Weighted clusters for a compass–Γ-type model on a bond-depleted checkerboard lattice, K = (−1, −1), Γ = 1

Spins 1/2 with Pauli matrices σ = (X, Y, Z) sit on an infinite checkerboard lattice with 1/3 of its bonds removed. Its 2D cell has four sites (A1 to A4), and A3(−1,0) is A3 shifted by (−1,0) cells. Each cell's eight bonds form two symmetry classes:
class 1, K₁ = −1: x-bonds A1–A2, A1–A4, A2–A3, A3–A4 (making squares)
class 2, K₂ = −1: y-bonds A1–A3(−1,0), A2–A4(0,−1); z-bonds A1–A3(0,1), A2–A4(−1,0) (making chains)
H = Σ K σᵞᵢσᵞⱼ + Γ Σ (σᵅᵢσᵝⱼ + σᵝᵢσᵅⱼ) counts each bond once, with Γ = 1. Here γ is the bond's own axis, and α and β are the other two. Bound the ground-state energy per site, e.

Bounds are rounded outwards (lower ones down, upper ones up), and a tiny safety margin can shift even round values. Gaps and percentages come from the printed numbers.

Let k₁, k₂ be the means of ⟨σᵞσᵞ⟩ over each class and g₁, g₂ those of ⟨σᵅσᵝ + σᵝσᵅ⟩ over each class. Then e = −k₁ − k₂ + g₁ + g₂. A symmetry that permutes the bonds' axes permutes X, Y and Z with them, by a rotation that includes time reversal if the permutation is odd. One bond is diagonal in Bell states, with levels 1, 1, −3, 1. Term by term, e ≥ −2 × 3 = −6.0000.

Any state bounds e from above. These repeat a unit along the given cell vectors, perhaps with commuting or disjoint gates on top, so that interval arithmetic can evaluate them on the infinite lattice.
optimized unit | repeated by | e ≤
four unentangled spins | (1,0) (0,1) | −1.6861
four spins with 8 commuting gates exp(−iθSᶻSᶻ), one a bond, in local axes | (1,0) (0,1) | −2.1908
one 16-site cluster | (2,0) (0,2) | −2.1903
one 16-site cluster joined by four 4-site gates | (2,0) (1,−2) | −2.3023

For Anderson's cluster bound, spread one cell's total couplings, −4 for k₁, −4 for k₂, 4 for g₁ and 4 for g₂, over the matching terms in a cluster, to make an operator W. Averaged over its symmetry copies, ⟨W⟩ = 4e in the ground state, so e ≥ λ/4 for its lowest eigenvalue λ. The weights can be tuned, and other terms added with weights that cancel over equivalent places, since neither changes that average. These are four of 28 clusters tried with tuned weights, each the best trade-off of bound and simplicity in its size range, except III, picked as a weaker contrast:
I, A1 with its four neighbours and one further site: A1, A2, A4, A3, A3(−1,0), A3(0,1)
II, A1 with its four neighbours and three further sites: A1, A2, A4, A3, A3(−1,0), A3(0,1), A2(0,1), A4(−1,0)
III, a class-1 bond with four of its six neighbours and two further sites: A1, A2, A3(−1,0), A4(−1,0), A3, A4, A1(1,0), A2(1,0)
IV, a class-1 bond with its six neighbours and two further sites: A1, A2, A3(−1,0), A4(−1,0), A3, A4, A3(0,1), A4(0,−1), A1(0,−1), A2(0,1)

The table has certified lower bounds on e, with the number of free weights in brackets. The gap is from a row's best bound to the best trial state's energy, relative to that energy's magnitude, 2.3023.
cluster | sites | bonds by class | equal weights | tuned weights | added pair terms | gap | seconds
I | 6 | 4+2 | −3.2905 | −3.0001 (2) | −2.6147 (26) | 14% | 0.3
II | 8 | 6+4 | −2.9806 | −2.6992 (6) | −2.5896 (75) | 12% | 3
III | 8 | 6+4 | −3.2394 | −3.2000 (4) | −3.0891 (22) | 34% | 0.4
IV | 10 | 7+6 | −2.8682 | −2.6354 (12) | not run | 14% | 4
On II, tuned weights close 41% of the gap from −2.9806 and added pair terms 16%. The 6 sites of I beat the 8 of III by 0.4744.

Number the sites of IV from 1 to 10. Each row's terms share its weight evenly.
for | terms | equal weight | mean in a ground state of that W | tuned weight
k₁ | 1–2 | −4/7 | 0.304 | −0.968
k₁ | 1–6, 2–5 | −8/7 | 0.097 | −1.209
k₁ | 3–4 | −4/7 | 0.847 | −1.018
k₁ | 5–6 | −4/7 | 0.428 | 0.039
k₁ | 7–10, 8–9 | −8/7 | 0.349 | −0.844
k₂ | 1–3, 2–4 | −4/3 | 0.377 | −1.895
k₂ | 1–7, 2–8 | −4/3 | 0.742 | −2.357
k₂ | 5–9, 6–10 | −4/3 | 0.792 | 0.252
g₁ | 1–2 | 4/7 | −0.914 | 1.672
g₁ | 1–6, 2–5 | 8/7 | −0.515 | 1.844
g₁ | 3–4 | 4/7 | −1.768 | −0.027
g₁ | 5–6 | 4/7 | −1.023 | 0.221
g₁ | 7–10, 8–9 | 8/7 | −0.909 | 0.29
g₂ | 1–3, 2–4 | 4/3 | −0.343 | 1.898
g₂ | 1–7, 2–8 | 4/3 | −1.250 | 1.224
g₂ | 5–9, 6–10 | 4/3 | −1.232 | 0.878
Equal weights let g₁ be −1.768 on 3–4 but −0.515 on the equivalent 1–6. Tuning gives these two terms the weights −0.027 and 0.92, and both means become −0.989 in a mixture of the tuned W's lowest states. With these rounded weights, interval Cholesky factorization proves W ≥ −10.5422, so e ≥ −2.6356. The table's −2.6354 comes from a separate certificate, with the weights tuned to seven decimals.

The best lower bound is the table's entry for II with added pair terms, whose certificate isn't printed. So −2.5896 ≤ e ≤ −2.3023, which is 0.6162 to 0.9035 below the unentangled state's −1.6861. Diagonalizing 16 sites with periods (2,0) (0,2) gives an uncertified −2.3477.
uncertified mean | optimum of cluster II | best trial state | difference × coefficient in e
k₁ | 0.3413 | 0.2566 | 0.0847
k₂ | 0.5096 | 0.4502 | 0.0594
g₁ | −0.9496 | −1.0041 | −0.0545
g₂ | −0.7890 | −0.5915 | 0.1975
The last column adds up to 0.2871, which differs from cluster II's gap of 0.2873 owing to rounding.

Retuning cluster II, without added terms, at other values of Γ gives these bounds, beside its uncertified means:
Γ | e ≥ | k₁ | k₂ | g₁ | g₂
0.25 | −1.4422 | 0.62 | 0.48 | −0.81 | −0.56
0.5 | −1.8224 | 0.46 | 0.54 | −0.91 | −0.72
0.75 | −2.2501 | 0.36 | 0.57 | −0.96 | −0.81
1.25 | −3.1595 | 0.25 | 0.59 | −0.96 | −0.89
1.5 | −3.6263 | 0.22 | 0.59 | −0.96 | −0.92
2 | −4.5705 | 0.19 | 0.58 | −0.95 | −0.94
Used as a trial state at another Γ, the original ground state has energy e + (g₁ + g₂)(Γ − 1), which can't be below that row's bound. Since e ≤ −2.3023, Γ = 2 gives g₁ + g₂ ≥ (−4.5705 + 2.3023)/1 ≥ −2.269 and Γ = 0.25 gives g₁ + g₂ ≤ (−1.4422 + 2.3023)/(−0.75) ≤ −1.146.